A sum of squares for the transverse-field Ising model on an open chain of five sites

Each site has a spin ½ with Pauli matrices X, Y, Z, and a string is a product of these. Enclose the lowest eigenvalue E₀ of
  (a) H = 3Z₁Z₂ + 3Z₂Z₃ + 3Z₃Z₄ + 3Z₄Z₅ − 2X₁ − 2X₂ − 2X₃ − 2X₄ − 2X₅
  (b) H = −2Z₁Z₂ − 2Z₂Z₃ − 2Z₃Z₄ − 2Z₄Z₅ − X₁ − X₂ − X₃ − X₄ − X₅

Bounds are rounded outwards (lower ones down, upper ones up). Unless stated otherwise, percentages come from the rounded numbers as printed.

(a) Giving each term its own lowest eigenvalue, E₀ ≥ −22. The aim is to write the energy as a constant plus squares A†A, whose means cannot be negative. H is unchanged by the site permutation (1 5)(2 4). Average the ground state over the group that this generates, and write ≃ between operators that then have equal means. Then H ≃ 6Z₁Z₂ + 6Z₂Z₃ − 4X₁ − 4X₂ − 2X₃. In A†A, two strings with real coefficients leave a cross term only if they commute, and a relative factor i reverses that. Take
  A₁ = 7 − 2Z₂Z₃ − 9X₄ + 6iZ₃Y₄ + 2iZ₄Y₅ − 3Z₂Z₄
    A₁†A₁ = 183 − 28Z₂Z₃ − 126X₄ − 42Z₂Z₄ + 120Z₃Z₄ − 36Y₄Y₅ ≃ 183 + 92Z₂Z₃ − 126X₂ − 42Z₂Z₄ − 36Y₁Y₂
  A₂ = 2 + Z₂Z₃ + Z₃Z₄ − X₃
    A₂² = 7 + 4Z₂Z₃ + 4Z₃Z₄ − 4X₃ + 2Z₂Z₄ ≃ 7 + 8Z₂Z₃ − 4X₃ + 2Z₂Z₄
  A₃ = 9Z₄ + 10Z₅ − 2iY₄ − 6iY₅
    A₃†A₃ = 221 + 180Z₄Z₅ − 36X₄ − 120X₅ + 24Y₄Y₅ ≃ 221 + 180Z₁Z₂ − 36X₂ − 120X₁ + 24Y₁Y₂
Let W = 2A₁†A₁ + 44A₂² + 3A₃†A₃, and compare it with the energy term by term:
operator | coefficient in W | in 90H
Z₁Z₂ | 3·180 = 540 | 540
Z₂Z₃ | 2·92 + 44·8 = 536 | 540
X₁ | 3·(−120) = −360 | −360
X₂ | 2·(−126) + 3·(−36) = −360 | −360
X₃ | 44·(−4) = −176 | −180
Z₂Z₄ | 2·(−42) + 44·2 = 4 | 0
Y₁Y₂ | 2·(−36) + 3·24 = 0 | 0
1 | 2·183 + 44·7 + 3·221 = 1337 | 0
So 90H ≃ W − 1337 + 4Z₂Z₃ − 4X₃ − 4Z₂Z₄. As ⟨W⟩ ≥ 0 and no string's mean exceeds 1 in size, E₀ ≥ (−1337 − 4 − 4 − 4)/90 = −1349/90 ≥ −14.9889.

For an upper bound, take these blocks side by side (unnormalized, with Z = 1 on ↑):
  |↑↑⟩ + 6|↑↓⟩ + |↓↑⟩ + 2|↓↓⟩ on sites 1 and 2, with ⟨X₁⟩ = 13/21, ⟨X₂⟩ = 8/21, ⟨Z₂⟩ = −19/21, ⟨Z₁Z₂⟩ = −16/21
  5|↑⟩ + |↓⟩ on site 3, with ⟨X₃⟩ = 5/13, ⟨Z₃⟩ = 12/13
  |↑↑⟩ + |↑↓⟩ + 6|↓↑⟩ + 2|↓↓⟩ on sites 4 and 5, with ⟨X₄⟩ = 8/21, ⟨Z₄⟩ = −19/21, ⟨X₅⟩ = 13/21, ⟨Z₄Z₅⟩ = −16/21
A term's mean is the product of its parts' means in the blocks. This gives ⟨H⟩ = 3·(−16/21) + 3·(−19/21)·(12/13) + 3·(12/13)·(−19/21) + 3·(−16/21) − 2·(13/21) − 2·(8/21) − 2·(5/13) − 2·(8/21) − 2·(13/21) = −1306/91 ≤ −14.3516.

Hence −14.9889 ≤ E₀ ≤ −14.3516, a gap of 4.4% of the trial energy's depth below the spectrum's mean (at 0). Numerically (uncertified) E₀ ≈ −14.6232, so the lower bound has 57% of the slack. Of the unrounded lower bound's slack in the ground state, in shares rounded to add up, the squares in turn hold 44%, 35%, 8%, and the leftover terms 13%.

(b) Term by term, E₀ ≥ −13. Average as before. Then H ≃ −4Z₁Z₂ − 4Z₂Z₃ − 2X₁ − 2X₂ − X₃. Take
  A₁ = 9 − 9Z₁Z₂ − 5X₁ + 2iY₂Z₃ − 2iZ₂Y₃
    A₁†A₁ = 195 − 162Z₁Z₂ − 90X₁ − 36Z₁X₂Z₃ − 8X₂X₃
  A₂ = 5 − 4Z₂Z₃ − 2X₂ − X₃ − iZ₁Y₂
    A₂†A₂ = 47 − 40Z₂Z₃ − 20X₂ − 10X₃ + 8Z₁X₂Z₃ + 4X₂X₃ − 4Z₁Z₂
Let W = 2A₁†A₁ + 9A₂†A₂:
operator | in W | in 90H
Z₁Z₂ | 2·(−162) + 9·(−4) = −360 | −360
Z₂Z₃ | 9·(−40) = −360 | −360
X₁ | 2·(−90) = −180 | −180
X₂ | 9·(−20) = −180 | −180
X₃ | 9·(−10) = −90 | −90
Z₁X₂Z₃ | 2·(−36) + 9·8 = 0 | 0
X₂X₃ | 2·(−8) + 9·4 = 20 | 0
1 | 2·195 + 9·47 = 813 | 0
So 90H ≃ W − 813 − 20X₂X₃. Thus E₀ ≥ (−813 − 20)/90 = −833/90 ≥ −9.2556.

For an upper bound, take these blocks side by side:
  7|↑↑⟩ + |↑↓⟩ + 2|↓↑⟩ + |↓↓⟩ on sites 1 and 2, with ⟨X₁⟩ = 6/11, ⟨X₂⟩ = 18/55, ⟨Z₂⟩ = 51/55, ⟨Z₁Z₂⟩ = 9/11
  7|↑↑⟩ + |↑↓⟩ + |↓↑⟩ on sites 3 and 4, with ⟨X₃⟩ = ⟨X₄⟩ = 14/51, ⟨Z₃⟩ = ⟨Z₄⟩ = 49/51, ⟨Z₃Z₄⟩ = 47/51
  4|↑⟩ + |↓⟩ on site 5, with ⟨X₅⟩ = 8/17, ⟨Z₅⟩ = 15/17
This gives ⟨H⟩ = −2·(9/11) − 2·(51/55)·(49/51) − 2·(47/51) − 2·(49/51)·(15/17) − 6/11 − 18/55 − 14/51 − 14/51 − 8/17 ≤ −8.8491.

Hence −9.2556 ≤ E₀ ≤ −8.8491, a gap of 4.6% of the trial energy's depth below the spectrum's mean (at 0). Numerically E₀ ≈ −8.9390, so the lower bound has 78% of the slack. The squares hold 35%, 11%, and the leftover terms 54%.